Barta and Temple with polynomials for a linear-plus-quadratic potential in a ball

(a) A particle in the unit ball, with ψ = 0 on the boundary, has H = −∇² + V with V = 2r − 4r² (ħ²/2m = 1). E₀ is its lowest energy. Enclose E₀.
(b) As in (a), with V = 8r − 4r².
(c) As in (a), with V = 20r − 4r².

Bounds are rounded outwards (lower ones down, upper ones up), the second level without V is rounded down, and energy variances are rounded up. Gaps and percentages come from the rounded numbers as printed.

(a) The ground state has no node, so work among radial states. Here ∇²ψ = ψ″ + 2ψ′/r, with weight r².

If ψ > 0 inside, Barta's inequality gives E₀ ≥ inf U, where U = Hψ/ψ.

For ψ = (1 − r)(1 + r/2) = 1 − r/2 − r²/2, Hψ = 1/r + 3 + 2r − 5r² + r³ + 2r⁴, and
  r(1 − r)(2 + r)(U − 23/3) = 2 − 28r/3 + 35r²/3 − 7r³/3 + 2r⁴ + 4r⁵ = (98/9)(r − 3/7)² + (7/4)r²(r − 2/3)² + r⁴/4 + 4r⁵ ≥ 0
so E₀ ≥ 23/3 > 7.6666.

For ψ = (1 − r)(1 + r − r²) = 1 − 2r² + r³, Hψ = 12 − 10r − 4r² − 4r³ + 10r⁴ − 4r⁵, and
  (1 + r − r²)(U − 28/3) = 8/3 − 22r/3 + 22r²/3 − 6r³ + 4r⁴ = 4r²(r − 3/4)² + (61/12)(r − 44/61)² + 4/183 ≥ 0
so E₀ ≥ 28/3 > 9.3333.

Without V the second level of this sector is 4π² > 39. As
  V + 2 = 2 + 2r − 4r² = (1 − r)(2 + 4r) ≥ 0
H's second level is E₁ ≥ 39 − 2 = 37 = ρ. If E₁ ≥ ρ, then (H − E₀)(H − ρ) ≥ 0, so a state of mean energy η < ρ and variance σ² gives Temple's bounds η − σ²/(ρ − η) ≤ E₀ ≤ η.

For ψ = 1 − 2r² + r³, (H − 10)ψ = 2 − 10r + 16r² − 14r³ + 10r⁴ − 4r⁵. Averaging over the normalized measure, ⟨rⁿ⟩ = 3/(n + 3). Then
  ‖ψ‖² = ⟨1 − 4r² + 2r³ + 4r⁴ − 4r⁵ + r⁶⟩ = 1 − 12/5 + 1 + 12/7 − 3/2 + 1/3 = 31/210
  (ψ, (H − 10)ψ) = ⟨2 − 10r + 12r² + 8r³ − 32r⁴ + 40r⁵ − 34r⁶ + 18r⁷ − 4r⁸⟩ = 2 − 15/2 + 36/5 + 4 − 96/7 + 15 − 34/3 + 27/5 − 12/11 = −89/2310
  ‖(H − 10)ψ‖² = ⟨4 − 40r + 164r² − 376r³ + 576r⁴ − 664r⁵ + 596r⁶ − 408r⁷ + 212r⁸ − 80r⁹ + 16r¹⁰⟩ = 4 − 30 + 492/5 − 188 + 1728/7 − 249 + 596/3 − 612/5 + 636/11 − 20 + 48/13 = 103/3003
so η = 10 + (−89/2310)/(31/210) = 3321/341 and σ² = (103/3003)/(31/210) − (89/341)² < 0.165. Thus E₀ ≥ 3321/341 − 0.165/(37 − 3321/341) > 9.7329.

So 9.7329 ≤ E₀ ≤ 9.7391, a gap of 0.063% of the kinetic energy (9.87). Numerically (uncertified) E₀ ≈ 9.73419. On the same scale the lower bounds 7.6666, 9.3333 and 9.7329 miss it by 21%, 4.1% and 0.013%, and the upper by 0.050%.

(b) For ψ = (1 − r)(1 − 2r/9) = 1 − 11r/9 + 2r²/9, Hψ = 22/(9r) − 4/3 + 8r − 124r²/9 + 20r³/3 − 8r⁴/9, and
  r(1 − r)(9 − 2r)(U − 11) = 22 − 111r + 193r² − 146r³ + 60r⁴ − 8r⁵ = (r − 1/2)²[(1 − r)[(1 − r)(36 − 8r) + 12] + 40] ≥ 0
so E₀ ≥ 11.

For ψ = (1 − r)(1 + 2r/5 − 3r²/5) = 1 − 3r/5 − r² + 3r³/5, Hψ = 6/(5r) + 6 + 4r/5 − 44r²/5 − 28r³/5 + 44r⁴/5 − 12r⁵/5, and
  r(1 + r)(5 − 3r)(U − 145/12) = 6 − 293r/12 + 95r²/6 + 129r³/4 − 32r⁴ + 12r⁵ = r(r − 1/3)²[12(r − 1)² + 35/12] + (256/9)(r − 11/24)² + 2/81 ≥ 0
so E₀ ≥ 145/12 > 12.0833.

As
  V = 8r − 4r² = r(8 − 4r) ≥ 0
H's second level is E₁ ≥ 39 = ρ.

For ψ = 1 − 2r² + r³, (H − 13)ψ = −1 − 4r + 22r² − 29r³ + 16r⁴ − 4r⁵. Averaging over the normalized measure, ⟨rⁿ⟩ = 3/(n + 3). Then
  ‖ψ‖² = ⟨1 − 4r² + 2r³ + 4r⁴ − 4r⁵ + r⁶⟩ = 1 − 12/5 + 1 + 12/7 − 3/2 + 1/3 = 31/210
  (ψ, (H − 13)ψ) = ⟨−1 − 4r + 24r² − 22r³ − 32r⁴ + 76r⁵ − 61r⁶ + 24r⁷ − 4r⁸⟩ = −1 − 3 + 72/5 − 11 − 96/7 + 57/2 − 61/3 + 36/5 − 12/11 = −89/2310
  ‖(H − 13)ψ‖² = ⟨1 + 8r − 28r² − 118r³ + 684r⁴ − 1396r⁵ + 1577r⁶ − 1104r⁷ + 488r⁸ − 128r⁹ + 16r¹⁰⟩ = 1 + 6 − 84/5 − 59 + 2052/7 − 1047/2 + 1577/3 − 1656/5 + 1464/11 − 32 + 48/13 = 557/6006
so η = 13 + (−89/2310)/(31/210) = 4344/341 and σ² = (557/6006)/(31/210) − (89/341)² < 0.561. Thus E₀ ≥ 4344/341 − 0.561/(39 − 4344/341) > 12.7176.

So 12.7176 ≤ E₀ ≤ 12.7391, a gap of 0.22% of the kinetic energy (9.89). Numerically (uncertified) E₀ ≈ 12.72090. On the same scale the lower bounds 11.0000, 12.0833 and 12.7176 miss it by 17%, 6.4% and 0.033%, and the upper by 0.18%.

(c) For ψ = (1 − r)(1 − r/2) = 1 − 3r/2 + r²/2, Hψ = 3/r − 3 + 20r − 34r² + 16r³ − 2r⁴, and
  r(2 − r)(U − 418/25) = 6 − 836r/25 + 1418r²/25 − 28r³ + 4r⁴ = (r − 2/5)²[(1 − r)(104/5 − 4r) + 236/25] + 6(r − 11/25)² ≥ 0
so E₀ ≥ 418/25 = 16.72.

As
  V = 20r − 4r² = r(20 − 4r) ≥ 0
H's second level is E₁ ≥ 39 = ρ.

For ψ = 1 − 7r²/3 + 4r³/3, (H − 19)ψ = −5 + 4r + 121r²/3 − 72r³ + 36r⁴ − 16r⁵/3. Averaging over the normalized measure, ⟨rⁿ⟩ = 3/(n + 3). Then
  ‖ψ‖² = ⟨1 − 14r²/3 + 8r³/3 + 49r⁴/9 − 56r⁵/9 + 16r⁶/9⟩ = 1 − 14/5 + 4/3 + 7/3 − 7/3 + 16/27 = 17/135
  (ψ, (H − 19)ψ) = ⟨−5 + 4r + 52r² − 88r³ − 475r⁴/9 + 1948r⁵/9 − 180r⁶ + 544r⁷/9 − 64r⁸/9⟩ = −5 + 3 + 156/5 − 44 − 475/21 + 487/6 − 60 + 272/15 − 64/33 = −9/154
  ‖(H − 19)ψ‖² = ⟨25 − 40r − 1162r²/3 + 3128r³/3 + 6217r⁴/9 − 16400r⁵/3 + 24136r⁶/3 − 50528r⁷/9 + 2064r⁸ − 384r⁹ + 256r¹⁰/9⟩ = 25 − 30 − 1162/5 + 1564/3 + 6217/21 − 2050 + 24136/9 − 25264/15 + 6192/11 − 96 + 256/39 = 8696/9009
so η = 19 + (−9/154)/(17/135) = 48527/2618 and σ² = (8696/9009)/(17/135) − (1215/2618)² < 7.45. Thus E₀ ≥ 48527/2618 − 7.45/(39 − 48527/2618) > 18.17.

So 18.17 ≤ E₀ ≤ 18.54, a gap of 3.6% of the kinetic energy (10.2). Numerically (uncertified) E₀ ≈ 18.456. On the same scale the lower bounds 16.72 and 18.17 miss it by 17% and 2.8%, and the upper by 0.82%.